The Hartree–Fock weight in 1,2-azaborine, from energy moments

1,2-Azaborine, C₄H₆BN, is the planar ring NH–BH–CH–CH–CH–CH, numbered 1 to 6 in that order. The ring atoms lie on a circle in the yz plane, with z pointing from its centre to N1 and numbers increasing from +z towards +y, and outside bonds are radial. It has N1–B2 = 1.44, B2–C3 = 1.52, C3–C4 = 1.38, C4–C5 = 1.42, C5–C6 = 1.37, C6–N1 = 1.36, N–H = 1.01, B–H = 1.19 and C–H = 1.09 Å. Ĥ is the Coulomb Hamiltonian of 6 π electrons (36 more are frozen) in 6 orbitals: π₁² π₂² π₃² of Hartree–Fock (RHF) in cc-pVDZ, and the 3 virtual π combinations closest to the STO-3G space. Its rounded integrals define a finite-basis problem, not the continuum one. Energies are in mEh, with totals counted from E(RHF) = −234.153 Eh. The Fock levels are π₁ −533 (47% on N1), π₂ −390 (36% on C4), π₃ −299 (30% on C3), π₄ 212 (30% on C4), π₅ 279 (42% on B2) and π₆ 458. Percentages are uncertified weights of orbitals on atoms and, below, of vectors in excitations i → a of the RHF determinant (only the largest are listed).

ψ is the lowest of 175 ¹A′ states (in Cs), with energy E₀. Bound w = |⟨Φ|ψ⟩|², for the RHF determinant Φ, from its Lanczos coefficients a_k (diagonal) and b_k, which encode its energy moments, and a sharp floor under the second level. Bounds are rounded outwards. Widths are taken from the printed bounds; other table entries, intermediate steps and diagnostics use unrounded values.

As exceptions, (V/D)², the share of the variance and the share of the slack come from the printed numbers.

The second ¹A′ level (57% π₃ → π₄), rounded down, is β = 216. A verified Cholesky factorization of Ĥ − β plus a rank-one term proves that only ψ lies below it (this step needs the whole matrix, and is not timed below). So w is Φ's whole weight below 216. These are the heaviest excitations in ψ, each with the norm V and mean energy D of its part of ĤΦ, and the first-order weight (V/D)² (all uncertified):
excitation | coupling V | energy D | (V/D)² | weight in ψ
π₂ π₃ → π₄ π₅ | 71 | 801 | 0.0079 | 0.0075
π₃² → π₄² | 61 | 596 | 0.010 | 0.0074
π₂² → π₄² | 69 | 743 | 0.0086 | 0.0073
π₃² → π₅² | 62 | 718 | 0.0075 | 0.0070
π₂ π₃ → π₄ π₆ | 59 | 1007 | 0.0034 | 0.0061

Their V² make up 49% of the variance, b₁² = 207.31². With a₁ = 0, Cantelli's inequality gives w ≥ 216²/(216² + 207.31²) ≈ 0.520. Next, a₂ = 875.83, so the Ritz values are 437.915 ∓ √(437.915² + 207.31²) = −46.59 and 922.42. As E₀ is below the first, averaging (Ĥ − 922.42)² in Φ gives w ≤ (207.31² + 922.42²)/969.01² ≈ 0.952 (Gauss). For the other side, the pivots of the Lanczos matrix minus β start from d₁ = −216, with d₂ = 875.83 − 216 + 207.31²/216 = 858.8. Closing the chain with a* = β + b₂²/d₂ = 216 + 365.27²/858.8 = 371.4 makes β an eigenvalue, with the levels −67.3, 216 and 1098.5 (Gauss–Radau) and the lowest eigenvector (1, −0.3245, 0.2702). No spectrum with these moments has less weight below β (Chebyshev–Markov–Stieltjes), so w ≥ 1/(1 + 0.3245² + 0.2702²) ≈ 0.848.

Repeating this for 8 steps (0.4 ms to find a_k and b_k), the lowest levels also enclose E₀ (Lehmann, Ritz). The last column uses the uncertified w = 0.93061:
k | a_k | b_k | d_k | a* | E₀ ≥ | E₀ ≤ | w ≥ | w ≤ | width/(1 − w)
1 | 0 | 207 | −216 | 17 | −199.0 | 0 | 0.520 | 1 | 6.9
2 | 876 | 365 | 859 | 371 | −67.3 | −46.5 | 0.848 | 0.952 | 1.5
3 | 1353 | 597 | 981 | 579 | −55.6 | −51.6 | 0.911 | 0.938 | 0.39
4 | 1636 | 767 | 1056 | 773 | −53.7 | −52.6 | 0.9251 | 0.9336 | 0.12
5 | 1843 | 844 | 1070 | 882 | −53.21 | −52.90 | 0.9288 | 0.9319 | 0.045
6 | 1931 | 846 | 1048 | 898 | −53.083 | −52.992 | 0.9300 | 0.9312 | 0.017
7 | 1731 | 728 | 833 | 852 | −53.053 | −53.025 | 0.93044 | 0.93081 | 0.0053
8 | 1579 | 729 | 727 | 946 | −53.0446 | −53.0363 | 0.93054 | 0.93068 | 0.0020

At k = 3, 73% of the slack is in the lower bound, whose spectrum puts 0.041 at 216. The true second level has 0.00034, and the heaviest excited levels have 0.0098 at 495 (21% π₃² → π₄ π₅), 0.010 at 538 (28% π₃² → π₄²) and 0.0078 at 727 (12% π₂ π₃ → π₅²), uncertified. Lowering β to 81 or 1 would leave w ≥ 0.857 or 0.619. Knowing E₀ = −53.04 would give Eckart's w ≥ 216/269.04 ≈ 0.802, and Gordon's w ≤ 1/(1 + (53.04/207.31)²) ≈ 0.939, and then [0.917, 0.933] at k = 2, [0.9280, 0.9313] at k = 3 and [0.92996, 0.93082] at k = 4.